Temple's inequality by Wick ordering in two dimensions

A particle in two dimensions has H = −∇² + V with V = x⁴/4 + x²y²/5 − x²y/4 + 4x² + 4y² (ħ²/2m = 1). E₀ is its lowest energy. Enclose E₀ from the mean and variance of H in a Gaussian.

Bounds are rounded outwards (lower ones down, upper ones up), and energy variances are rounded up. Gaps and percentages come from the rounded numbers as printed.

The ground state is unchanged by every reversal of coordinates that keeps V; let E₁ be the next such level. With V₀ = 4x² + 4y²,
  V − V₀ = (1/4)(x² − 1)² + (1/5)(xy − 5x/8)² + 27x²/64 − 1/4
V₀'s first such excited state is the one that grows as y times its Gaussian, at 2 + 2 + 4 = 8, so E₁ ≥ 8 − 1/4 = 31/4 = ρ. If E₁ ≥ ρ, then (H − E₀)(H − ρ) ≥ 0, so a state of mean energy η < ρ and variance σ² gives Temple's bounds η − σ²/(ρ − η) ≤ E₀ ≤ η.

If a Gaussian φ² gives x the variance α, the Wick powers :x²: = x² − α, :x³: = x³ − 3αx and :x⁴: = x⁴ − 6αx² + 3α² are orthogonal, with ⟨(:xⁿ:)²⟩ = n!αⁿ. Mixed powers are their products. In them, the constant term of Hφ/φ is η and the rest gives σ².

Take φ = e^(−x² − y²), with variances (1/4, 1/4). Then
  Hφ/φ = x⁴/4 + x²y²/5 − x²y/4 + 4
    = (1/4):x⁴: + (1/5):x²y²: − (1/4):x²y: + (17/40):x²: + (1/20):y²: − (1/16):y: + 1299/320
  σ² = (1/4)²(3/32) + (1/5)²(1/64) + (1/4)²(1/32) + (17/40)²(1/8) + (1/20)²(1/8) + (1/16)²(1/4) ≤ 0.0324
with 70% of that from :x²:. So η = 1299/320 and E₀ ≥ 1299/320 − 0.0324/(31/4 − 1299/320) > 4.05059.

Take φ = e^(−21x²/20 − y²), with variances (5/21, 1/4). Then
  Hφ/φ = x⁴/4 + x²y²/5 − x²y/4 − 41x²/100 + 41/10
    = (1/4):x⁴: + (1/5):x²y²: − (1/4):x²y: − (1/350):x²: + (1/21):y²: − (5/84):y: + 11927/2940
  σ² = (1/4)²(5000/64827) + (1/5)²(25/1764) + (1/4)²(25/882) + (1/350)²(50/441) + (1/21)²(1/8) + (5/84)²(1/4) ≤ 0.00833
with 58% of that from :x⁴:. So η = 11927/2940 and E₀ ≥ 11927/2940 − 0.00833/(31/4 − 11927/2940) > 4.05454.

So 4.05454 ≤ E₀ ≤ 4.05681, a gap of 0.056% of the zero-point energy. Numerically (uncertified) E₀ ≈ 4.056112. On the same scale the lower bounds 4.05059 and 4.05454 miss it by 0.14% and 0.039%, and the upper bounds 4.05938 and 4.05681 by 0.081% and 0.017%.